Glauber dynamics of the Ising model with mixed couplings on the rectangular lattice

Every site of the rectangular lattice (each site has 2 horizontal bonds and 2 vertical bonds) has a spin + or −. A configuration's weight has a factor 6 per horizontal bond with equal spins and 9/10 per vertical bond with equal spins. At rate 1 each site is redrawn given the rest. Bound the generator's least nonzero decay rate Δ, for all large periodic systems whose sides are multiples of 6 cells.

All bounds and ranges are rounded outwards (lower limits down, upper ones up).

Dobrushin's bound. A one-site difference between two coupled copies heals at rate 1. It spreads to a neighbour no faster than its influence, the total variation by which it changes that neighbour's law. So Δ ≥ 1 − Σ influence. Throughout, outside neighbours are treated as independent, even if shared or adjacent, which only adds cases. A site's law, as one neighbour (the partner) changes, with one row for each value of its odds:
other neighbours | odds +:− without the partner | P(+) if the partner is +, − | influence (decimals rounded up)
horizontal bond:
horizontal +, vertical ++ | 243:50 | 729/754, 81/181 | 0.5194
horizontal +, vertical +− | 6:1 | 36/37, 1/2 | 35/74
horizontal +, vertical −− | 200:27 | 400/409, 100/181 | 0.4256
horizontal −, vertical ++ | 27:200 | 81/181, 9/409 | 0.4256
horizontal −, vertical +− | 1:6 | 1/2, 1/37 | 35/74
horizontal −, vertical −− | 50:243 | 100/181, 25/754 | 0.5194
vertical bond:
horizontal ++, vertical + | 162:5 | 729/754, 36/37 | 171/27898
horizontal ++, vertical − | 40:1 | 36/37, 400/409 | 76/15133
horizontal +−, vertical + | 9:10 | 81/181, 1/2 | 19/362
horizontal +−, vertical − | 10:9 | 1/2, 100/181 | 19/362
horizontal −−, vertical + | 1:40 | 9/409, 1/37 | 76/15133
horizontal −−, vertical − | 5:162 | 1/37, 25/754 | 171/27898
With the largest influences rounded up, 1 − (2·0.5194 + 2·19/362) is about −0.14, so it fails.

Pairs. Minus the generator is a sum H of projectors hₓ = 1 − (conditional average over site x), which commute unless adjacent, so H² ≥ H + Σ{h,h′} over bonds. Also {h,h′} ≥ −c(h + h′), with c the two sites' maximal correlation given the rest. The largest distinct values:
bond | their odds without each other | joint weights | c²
horizontal | 243:50, 243:50 | [[59049,2025], [2025,2500]] | 0.2697
vertical | 9:10, 9:10 | [[81,100], [100,100]] | 1900²/(181·200·181·200) = 361/131044
So the largest c on each bond equals the largest influence, and this gains nothing on Dobrushin.

Clusters. A semidefinite program shares the products in H² among the bonds and the connected sets of k sites, so that each set's Σb{h,h′} + Σah is ≥ 0 for every boundary. Then Δ ≥ 1 − Σa, summed over the sets that contain a site.
k | shapes | boundary cases | Δ ≥ (each a constant) | Δ ≥ (each a depends on the neighbours) | unknowns in the latter | seconds
2 | 2 | 42 | fails (≈ −0.14) | fails (≈ −0.048) | 24 | 0.03
3 | 3 | 312 | fails (≈ −0.096) | fails (≈ −0.028) | 113 | 0.4
4 | 9 | 2428 | fails (≈ −0.057) | fails (≈ −0.012) | 359 | 26

Upper bound. Δ ≤ ⟨H²⟩/⟨H⟩ for any test function. Take Σεₓuₓ, with u = 1, −1 on +, − and ε changing sign across vertical bonds only. With dₓ = hₓuₓ, the ratio is 1 + 2Σ_bonds Re(ε*ε′)⟨dd′⟩/Σ_sites |ε|²⟨d²⟩. Each average lies between its extremes over all boundary conditions of a surrounding patch:
patch | ⟨d²⟩ | ⟨dd′⟩ horizontal | ⟨dd′⟩ vertical | Δ ≤
8 sites (0.01 s) | 0.155 to 0.582 | −0.238 to −0.078 | 0.0013 to 0.0182 | 0.728
10 sites (0.02 s) | 0.179 to 0.503 | −0.231 to −0.08 | 0.0014 to 0.0179 | 0.677
14 sites (0.03 s) | 0.201 to 0.452 | −0.226 to −0.081 | 0.0018 to 0.0133 | 0.634
20 sites (0.7 s) | 0.206 to 0.441 | −0.192 to −0.099 | 0.0023 to 0.0108 | 0.541
Per cell, the last is 1 + (−2·0.099 − 2·0.0023)/(0.441). So Δ ≤ 0.541, and none of these lower bounds is positive.